Mean-field theory and entanglement in the XY model in a field on a square

Each site has a spin ½ with Pauli matrices X, Y, Z, and a string is a product of these. Is the lowest energy of a product of single-site states also a lower bound on the lowest eigenvalue E₀?
  (a) H = −2X₁X₂ − 2X₁X₄ − 2X₂X₃ − 2X₃X₄ − Y₁Y₂ − Y₁Y₄ − Y₂Y₃ − Y₃Y₄ − X₁ − X₂ − X₃ − X₄
  (b) H = 3X₁X₂ + 3X₁X₄ + 3X₂X₃ + 3X₃X₄ + 3Y₁Y₂ + 3Y₁Y₄ + 3Y₂Y₃ + 3Y₃Y₄ − Z₁ − Z₂ − Z₃ − Z₄

Bounds are rounded outwards (lower ones down, upper ones up). Percentages come from the rounded numbers as printed.

(a) Such a product, with Bloch vectors (xᵢ, yᵢ, zᵢ), has the energy E = −2x₁x₂ − 2x₁x₄ − 2x₂x₃ − 2x₃x₄ − y₁y₂ − y₁y₄ − y₂y₃ − y₃y₄ − x₁ − x₂ − x₃ − x₄. Each vector has length at most 1, so with one Lagrange multiplier for each site,
  L = 5(x₁² + y₁²) + 5(x₂² + y₂²) + 5(x₃² + y₃²) + 5(x₄² + y₄²) ≤ 20,
and completing the squares gives
  2E + L + 4 = (1/5)(5y₁ − y₂ − y₄)² + (1/5)(−y₂ + 5y₃ − y₄)² + (1/115)(23y₂ − 2y₄)² + (105/23)y₄² + (1/5)(5x₁ − 2x₂ − 2x₄ − 1)² + (1/5)(−2x₂ + 5x₃ − 2x₄ − 1)² + (1/85)(17x₂ − 8x₄ − 9)² + (45/17)(x₄ − 1)².
So every product of single-site states, and every mixture of them, has E ≥ −(20 + 4)/2 = −12.

Now allow entanglement, and take these blocks side by side (unnormalized, with Z = 1 on ↑):
  5|↑↑⟩ + 6|↑↓⟩ + 6|↓↑⟩ + 5|↓↓⟩ on sites 1 and 4, with ⟨X₁⟩ = ⟨X₄⟩ = 60/61, ⟨Y₁⟩ = ⟨Y₄⟩ = 0, ⟨X₁X₄⟩ = 1, ⟨Y₁Y₄⟩ = 11/61
  5|↑↑⟩ + 6|↑↓⟩ + 6|↓↑⟩ + 5|↓↓⟩ on sites 2 and 3, with ⟨X₂⟩ = ⟨X₃⟩ = 60/61, ⟨Y₂⟩ = ⟨Y₃⟩ = 0, ⟨X₂X₃⟩ = 1, ⟨Y₂Y₃⟩ = 11/61
A term's mean is the product of its parts' means in the blocks. This gives ⟨H⟩ = −2·(60/61)·(60/61) − 2 − 2 − 2·(60/61)·(60/61) − 11/61 − 11/61 − 60/61 − 60/61 − 60/61 − 60/61 ≤ −12.1650. That is 1.4% deeper than the bound on products. So mean-field theory gives no lower bound, and every ground state is entangled.

On any set of mutually anticommuting strings P, Σ⟨P⟩² ≤ 1, because the operator Σ⟨P⟩P has the mean Σ⟨P⟩² and squares to that same number. These inequalities can be added with weights. The weighted sets
  1 × {Y₁Y₂, X₁}
  1 × {Y₁Y₂, X₂}
  1 × {X₂X₃, Y₁Y₂}
  2 × {X₁X₂, Y₂Y₃}
  1 × {Y₂Y₃, X₃}
  2 × {X₃X₄, Y₁Y₄}
  1 × {Y₁Y₄, X₄}
  1 × {X₂X₃, Y₃Y₄}
  2 × {X₁X₄, Y₃Y₄}
add up to 2⟨X₁X₂⟩² + 2⟨X₁X₄⟩² + 2⟨X₂X₃⟩² + 2⟨X₃X₄⟩² + 3⟨Y₁Y₂⟩² + 3⟨Y₁Y₄⟩² + 3⟨Y₂Y₃⟩² + 3⟨Y₃Y₄⟩² + ⟨X₁⟩² + ⟨X₂⟩² + ⟨X₃⟩² + ⟨X₄⟩² ≤ 12. By Cauchy–Schwarz, with each squared coupling divided by its coefficient in that sum,
  ⟨H⟩² ≤ 12·(4/2 + 4/2 + 4/2 + 4/2 + 1/3 + 1/3 + 1/3 + 1/3 + 1 + 1 + 1 + 1) = 160,
so all states have ⟨H⟩ ≥ −4√10 ≥ −12.6492.

Hence −12.6492 ≤ E₀ ≤ −12.1650, a gap of 4.0% of the trial energy's depth below the spectrum's mean (at 0). Numerically (uncertified) E₀ ≈ −12.3485, so the lower bound has 62% of the slack.

(b) Here E = 3x₁x₂ + 3x₁x₄ + 3x₂x₃ + 3x₃x₄ + 3y₁y₂ + 3y₁y₄ + 3y₂y₃ + 3y₃y₄ − z₁ − z₂ − z₃ − z₄. With
  L = 6(x₁² + y₁² + z₁²) + 6(x₂² + y₂² + z₂²) + 6(x₃² + y₃² + z₃²) + 6(x₄² + y₄² + z₄²) ≤ 24,
we have
  2E + L + 2/3 = (1/6)(6z₁ − 1)² + (1/6)(6z₂ − 1)² + (1/6)(6z₃ − 1)² + (1/6)(6z₄ − 1)² + (3/2)(2x₁ + x₂ + x₄)² + (3/2)(x₂ + 2x₃ + x₄)² + 3(x₂ − x₄)² + (3/2)(2y₁ + y₂ + y₄)² + (3/2)(y₂ + 2y₃ + y₄)² + 3(y₂ − y₄)².
So every product of single-site states has E ≥ −(24 + 2/3)/2 = −37/3 ≥ −12.3334.

Now allow entanglement, and start from the state with X₁X₂ = Y₁Y₂ = X₃X₄ = Y₃Y₄ = −1. With c = cos θ and s = sin θ, U = exp(iθG/2) has U†PU = cP + i·sPG if P anticommutes with G. Apply U in turn for
  G = X₁Z₂Y₃, c₁ = 21/29, s₁ = −20/29
  G = Z₁Y₂X₄, c₂ = 21/29, s₂ = 20/29
Only products of the fixed strings have nonzero means in the starting state, so ⟨X₁X₂⟩ = ⟨X₃X₄⟩ = −c₁ = −21/29, ⟨X₁X₄⟩ = ⟨X₂X₃⟩ = −s₂ = −20/29, ⟨Y₁Y₂⟩ = ⟨Y₃Y₄⟩ = −c₂ = −21/29, ⟨Y₁Y₄⟩ = ⟨Y₂Y₃⟩ = s₁ = −20/29, ⟨Z₁⟩ = ⟨Z₂⟩ = ⟨Z₃⟩ = ⟨Z₄⟩ = 0. This gives ⟨H⟩ = 3·(−21/29) + 3·(−20/29) + 3·(−20/29) + 3·(−21/29) + 3·(−21/29) + 3·(−20/29) + 3·(−20/29) + 3·(−21/29) = −492/29 ≤ −16.9655. That is 38% deeper than the bound on products, so the ground state is entangled.

The weighted sets
  1 × {X₂X₃, Y₁Y₂, Z₂}
  1 × {X₃X₄, Y₂Y₃, Z₃}
  1 × {X₁X₂, Y₁Y₄, Z₁}
  1 × {X₁X₄, Y₃Y₄, Z₄}
add up to ⟨X₁X₂⟩² + ⟨X₁X₄⟩² + ⟨X₂X₃⟩² + ⟨X₃X₄⟩² + ⟨Y₁Y₂⟩² + ⟨Y₁Y₄⟩² + ⟨Y₂Y₃⟩² + ⟨Y₃Y₄⟩² + ⟨Z₁⟩² + ⟨Z₂⟩² + ⟨Z₃⟩² + ⟨Z₄⟩² ≤ 4. By Cauchy–Schwarz,
  ⟨H⟩² ≤ 4·(9 + 9 + 9 + 9 + 9 + 9 + 9 + 9 + 1 + 1 + 1 + 1) = 304,
so all states have ⟨H⟩ ≥ −4√19 ≥ −17.4356.

Hence −17.4356 ≤ E₀ ≤ −16.9655, a gap of 2.8% of the trial energy's depth below the spectrum's mean (at 0). Numerically E₀ ≈ −16.9706, so the lower bound has 99% of the slack.